Two spin-½ fermions in a quartic double well, in one dimension

Two spin-½ fermions (ħ = m = 1) move in the continuum on the whole line, in the potential v(x) = 0.25x⁴ − x². They have the softened dipolar repulsion w(r) = 1/(r² + 0.5625)^(3/2). E is the lowest singlet, and E′ the lowest triplet.

Bounds, including those on orbital energies and Onsager's cost, are rounded outwards (lower ones down, upper ones up). Tabulated gaps come from the printed numbers.

Cutting the line at ±4 with Neumann conditions can only lower E, and v ≥ 48.000 outside. With one or two particles out there, their repulsion dropped and the rest bounded as below, the energy is at least −0.300 + 48.000 = 47.700 or 2 × 48.000 = 96.000. So a lower bound for |x| < 4 holds on the whole line, up to 47.700.

Inside the cuts, orbitals 1 to 4 have energies of at least −0.300, 0.046, 1.227, 2.459. Dropping w gives E ≥ −2 × 0.300 = −0.600.

Onsager: w is positive definite, so the two particles with countercharges 0.6 and 0.6 at −1.25 and 1.25 have energy ≥ 0, self-terms included. In place of their repulsion, v gains 0.6w(|x + 1.25|) + 0.6w(|x − 1.25|), at a cost of ½(2 + 0.6² + 0.6²)w(0) + 0.36w(2.5) ≤ 3.244. The new levels inside the cuts give E ≥ 2 × 0.567 − 3.244 = −2.110, worse than dropping w.

A preliminary trial state gives E ≤ −0.18. Bazley's inequality w ≥ P[P(w + c)⁻¹P]⁻¹P − c holds for any projection P and shift c > 0. If P keeps the orbital products with energy under the cutoff −0.18 + c, all others stay at or above −0.18, and a finite matrix gives the bound. For the orbitals (1,1) alone, ⟨w⟩ ≈ 0.770 would become 1/0.66466 − 1 ≈ 0.505 at c = 1. The cutoff 0.82 keeps (1,1), (1,2) and (2,2), where 1/(w + 1) ≈ [[0.665, 0, −0.188], [0, 0.510, 0], [−0.188, 0, 0.692]]. From unrounded entries and orbital energies, H becomes [[0.031, 0, 0.443], [0, 0.706, 0], [0.443, 0, 0.658]], which gives −0.199. The final trial state's main configurations in the first eight orbitals have these uncertified weights.
orbitals | energy | in that matrix's lowest state | in the final trial state
(1,1) | −2 × 0.300 = −0.600 | 0.7887 | 0.7464
(2,2) | 2 × 0.046 = 0.092 | 0.2113 | 0.2305
(1,3) | −0.300 + 1.227 = 0.927 | left out | 0.0205
(3,3) | 2 × 1.227 = 2.454 | left out | 0.0019
(2,4) | 0.046 + 2.459 = 2.505 | left out | 0.0005
all others | – | under 0.0005 | 0.0002

Rayleigh–Ritz with walls at ±4 gives upper bounds, and gaps are relative to w's effect, 0.416.
c | cutoff | Neumann states | lower | upper | gap | time
1 | 0.82 | 3 | −0.199 | −0.124 | 18% | 60 ms
3 | 2.82 | 8 | −0.1853 | −0.1827 | 0.63% | 80 ms
10 | 9.82 | 25 | −0.18416 | −0.18400 | 0.038% | 90 ms
30 | 29.82 | 96 | −0.1841151 | −0.1841116 | 0.00084% | 0.12 s
At the fixed cutoff 9.82, c = 0.5 gives −0.185315, c = 5 gives −0.184277, c = 10 gives −0.184153 and c = 11 gives only the omitted states' 9.82 − 11 = −1.18. Altogether −0.1841151 ≤ E ≤ −0.1841116. Even without w, the enclosures of the orbital energies would leave a gap of 1.7×10⁻⁶.

The same method encloses the other state.
state | bound without w (inside the cuts) | main orbitals and weight | lower | upper | minus E
lowest triplet | −0.254 | (1,2), 99% | −0.1155185 | −0.1155146 | [0.0685931, 0.0686005]

Other repulsions give:
w | E | E′ − E
0.1/(r² + 0.5625)^(3/2) | [−0.52701, −0.52700] | [0.28914, 0.28916]
0.25/(r² + 0.5625)^(3/2) | [−0.43670, −0.43668] | [0.22102, 0.22106]
0.5/(r² + 0.5625)^(3/2) | [−0.32454, −0.32453] | [0.14412, 0.14414]
1.5/(r² + 0.5625)^(3/2) | [−0.09356, −0.09355] | [0.03692, 0.03694]